Moment hierarchy for the spin-1/2 Heisenberg model on a bond-depleted body-centred cubic lattice, J = (0.6, 1, 1)

Spins 1/2 sit on an infinite body-centred cubic lattice with 2/5 of its bonds removed. Its 3D cell has five sites (A1, A2, B1, B2, C), and A2(−1,0,0) is A2 shifted by (−1,0,0) cells. Each cell's twelve bonds form three symmetry classes:
class 1, J₁ = 0.6: A1–A2, A1–A2(−1,0,0), A1–A2(0,1,0), A1–A2(−1,1,0) (making sheets)
class 2, J₂ = 1: A1–B1, A1–B1(−1,1,0), A2–B2(1,0,1), A2–B2(0,−1,1) (making chains)
class 3, J₃ = 1: B1–C, B1–C(1,−1,0), B2–C, B2–C(−1,−1,0) (making sheets)
H = Σ J Sᵢ·Sⱼ counts each bond once, with ħ = 1. Bound the ground-state energy per site, e.

Bounds and proved ranges are rounded outwards (lower ends down, upper ends up), and a tiny safety margin can shift even round values. Gaps and percentages come from the printed numbers.

Let c₁, c₂, c₃ be the means of ⟨S·S⟩ over each class. Then e = 0.48 c₁ + 0.8 c₂ + 0.8 c₃. Squares give a first bound. Their four-spin terms cancel by S×S = iS, and an unbonded pair is given its extreme S·S.
Let S be A1's spin, and L₁ the sum over A2, A2(−1,0,0), A2(0,1,0), A2(−1,1,0) and L₂ the sum over B1, B1(−1,1,0). For U = −3.3 S − 0.4 L₁ − 0.5 L₂ + iS×(0.7 L₁ + L₂) and V = 1.7 + S·(0.7 L₁ + L₂),
  0 ≤ U†·U + V² = 11.0575 + 8.59 S·L₁ + 11.3 S·L₂ + 0.5275 L₁² + 1.45 L₁·L₂ + L₂².
On average S·L₁ = 4c₁, S·L₂ = 2c₂, L₁² ≤ 6, L₁·L₂ ≤ 2 and L₂² ≤ 2, so 34.36 c₁ + 22.6 c₂ ≥ −19.1225.
Let S be B1's spin, and L₂ the sum over A1, A1(1,−1,0) and L₃ the sum over C, C(1,−1,0). For U = −3S − 0.5 L₂ − 0.5 L₃ + iS×(L₂ + L₃) and V = 1.5 + S·(L₂ + L₃),
  0 ≤ U†·U + V² = 9 + 10S·L₂ + 10S·L₃ + L₂² + 2L₂·L₃ + L₃².
On average S·L₂ = 2c₂, S·L₃ = 2c₃, L₂² ≤ 2, L₂·L₃ ≤ 1 and L₃² ≤ 2, so 20c₂ + 20c₃ ≥ −15.
Let S be C's spin, and L₃ the sum over B1, B1(−1,1,0), B2, B2(1,1,0). For U = −3S − 0.5 L₃ + iS×L₃ and V = 1.5 + S·L₃,
  0 ≤ U†·U + V² = 9 + 10S·L₃ + L₃².
On average S·L₃ = 4c₃ and L₃² ≤ 6, so 40c₃ ≥ −15.
Multiplying by 0.01397, 0.02421 and 0.007893 and adding gives e ≥ −0.74869 + R, with the remainder R = −0.00001 c₁ + 0.00008 c₂ + 0.00008 c₃ (rounded away from zero). Since c₁ ≤ 1/4, c₂ ≥ −3/4 and c₃ ≥ −3/4, R ≥ −0.00013. So e ≥ −0.7489.

Any state bounds e from above. These repeat a unit along the given cell vectors, perhaps with commuting or disjoint gates on top, so that interval arithmetic can evaluate them on the infinite lattice.
optimized unit | repeated by | e ≤
ten unentangled spins | (1,1,−2) (1,0,0) (0,1,0) | −0.52 + 10⁻⁶
ten spins with 24 commuting gates exp(−iθSᶻSᶻ), one a bond, in local axes | (1,1,−2) (1,0,0) (0,1,0) | −0.6467
two 10-site clusters | (1,1,−2) (1,0,0) (0,2,0) | −0.6061
two 10-site clusters joined by four 4-site and two 2-site gates | (1,1,−2) (1,0,0) (0,2,0) | −0.6441

The matrix ⟨P†Q⟩ over any list of operators is positive semidefinite in every state. A ground state averaged over symmetries keeps its energy, so entries can be equated under translations and 8 point operations, and many vanish or coincide by spin symmetries and time reversal. Optimizing over the remaining entries, or moments, is a semidefinite program, whose dual certificate is verified in interval arithmetic. Lists are centred on A1, B1 and C, with 1 included, and reach is the sum of an operator's sites' distances from the centre, in bonds. For example, with A1, A2, B1 as sites 0 to 2, the matrix's real part, summed over components, includes
P \ Q | S₀ | S₁ | S₂ | iS₀×S₁ | iS₀×S₂
S₀ | 3/4 | c₁ | c₂ | −c₁ | −c₂
S₁ | c₁ | 3/4 | ⟨S₁·S₂⟩ | c₁ | 0
S₂ | c₂ | ⟨S₁·S₂⟩ | 3/4 | 0 | c₂
iS₀×S₁ | −c₁ | c₁ | 0 | 3/8 − (1/2)c₁ | (1/2)⟨S₁·S₂⟩
iS₀×S₂ | −c₂ | 0 | c₂ | (1/2)⟨S₁·S₂⟩ | 3/8 − (1/2)c₂

rung | operators added (how many at each centre) | moments | e ≥ | relative gap to −0.6467 | uncertified c₁, c₂, c₃ | seconds
1 | Sᵢ to reach 1 (7+5+5) | 14 | −1.5601 | 141% | −0.75, −0.75, −0.75 | <0.1
2 | Sᵢ to reach 2 (25+18+15) | 68 | −1.5601 | 141% | −0.75, −0.75, −0.75 | <0.1
3 | Sᵢ·Sⱼ on bonds to reach 3 (32+20+16) | 172 | −1.0221 | 58% | −0.46, −0.50, −0.50 | <0.1
4 | Sᵢ×Sⱼ on bonds to reach 3 (32+20+16) | 377 | −0.7281 | 13% | −0.30, −0.37, −0.36 | <0.1
5 | rank-2 SᵢSⱼ on bonds to reach 3 (32+20+16) | 377 | −0.7281 | 13% | −0.30, −0.37, −0.36 | 0.1
6 | products of spins two steps apart to reach 2 (99+57+48) | 1229 | −0.7020 | 8.6% | −0.28, −0.36, −0.35 | 1
7 | three-spin products to reach 3 (164+88+72) | 1229 | −0.6950 | 7.5% | −0.28, −0.36, −0.35 | 2
8 | Sᵢ to reach 3 (65+54+47); Sᵢ×Sⱼ on bonds to reach 5 (94+70+56) | 4370 | −0.6869 | 6.2% | −0.27, −0.35, −0.34 | 30
Rank 2 is the symmetric traceless part of the tensor product, and pairs two steps apart get all three products. Three-spin products live on connected triples, as Sᵢ(Sⱼ·Sₖ) and Sᵢ·(Sⱼ×Sₖ). The levels of a three-arm star require c₁ + 2c₂ ≥ −1.25, but rungs 1, 2 and 3 have −2.25, −2.25 and −1.46. Rung 4 has −1.04.

Starting from rung 7's −0.6950, each group of operators is either dropped or extended by one shell, and the extensions' gains were used to choose rung 8:
operators | e ≥ if dropped | next reach (how many) | moments | e ≥ if extended
Sᵢ | −0.6999 | 3 (65+54+47) | 2621 | −0.6919
Sᵢ·Sⱼ on bonds | −0.6950 | 5 (94+70+56) | 2114 | −0.6948
Sᵢ×Sⱼ on bonds | −0.7051 | 5 (94+70+56) | 2978 | −0.6913
rank-2 SᵢSⱼ on bonds | −0.6950 | not run | – | –
products of spins two steps apart | −0.6994 | not run | – | –
three-spin products | −0.7020 | 4 (196+100+80) | 2230 | −0.6943
Dropping Sᵢ×Sⱼ on bonds costs most, 0.0101 or 21% of that rung's gap. Of the extensions that were run, that of Sᵢ×Sⱼ on bonds gains most, 0.0037 or 7.7% of that rung's gap. Adding Sᵢ·Sⱼ on bonds gained 0.538 at first, but none of that is lost by dropping them now.

Rung 8 raises the −0.7489 worked out above to −0.6869, with a separate certificate that isn't printed. So −0.6869 ≤ e ≤ −0.6467, which is 0.1267 to 0.1669 below the unentangled state's −0.52. Quantum Monte Carlo on 1280 sites at temperature 1/40 gives an uncertified −0.6634 ± 0.0001, 58% of the way from the lower bound to the upper. Minimizing and maximizing a mean under rung 7 and e ≤ −0.6467 bounds it too.
symmetry-averaged mean | rung 8, uncertified | best trial state | proved range
c₁ | −0.271 | −0.267 | −0.338 to −0.154
c₂ | −0.353 | −0.328 | −0.424 to −0.243
c₃ | −0.343 | −0.320 | −0.364 to −0.260
S·S on A1–C (2 steps) | 0.221 | not run | ≥ 0.064
S·S on A1–A1(1,0,0) (2 steps) | 0.194 | not run | ≥ −0.066
S·S on A1–B1(−1,0,0) (3 steps) | −0.180 | not run | −0.353 to 0.152
S·S on A1–B2 (3 steps) | −0.199 | not run | not run
S·S on A1–C(1,0,0) (4 steps) | 0.184 | not run | not run

At other values of J₃, rung 7 and a state with commuting gates, its repeating unit and angles chosen afresh for each row, give these bounds, beside the rung's uncertified means:
J₃ | e ≥ | e ≤ | relative gap | c₁ | c₂ | c₃ | S·S on A1–C
0.25 | −0.4932 | −0.4636 | 6.4% | −0.25 | −0.39 | −0.31 | 0.23
0.5 | −0.5583 | −0.5217 | 7.0% | −0.26 | −0.37 | −0.33 | 0.23
0.75 | −0.6261 | −0.5833 | 7.3% | −0.27 | −0.36 | −0.34 | 0.23
1.25 | −0.7647 | −0.7112 | 7.5% | −0.28 | −0.35 | −0.35 | 0.22
1.5 | −0.8348 | −0.7765 | 7.5% | −0.28 | −0.35 | −0.35 | 0.22
2 | −0.9762 | −0.9089 | 7.4% | −0.29 | −0.34 | −0.35 | 0.22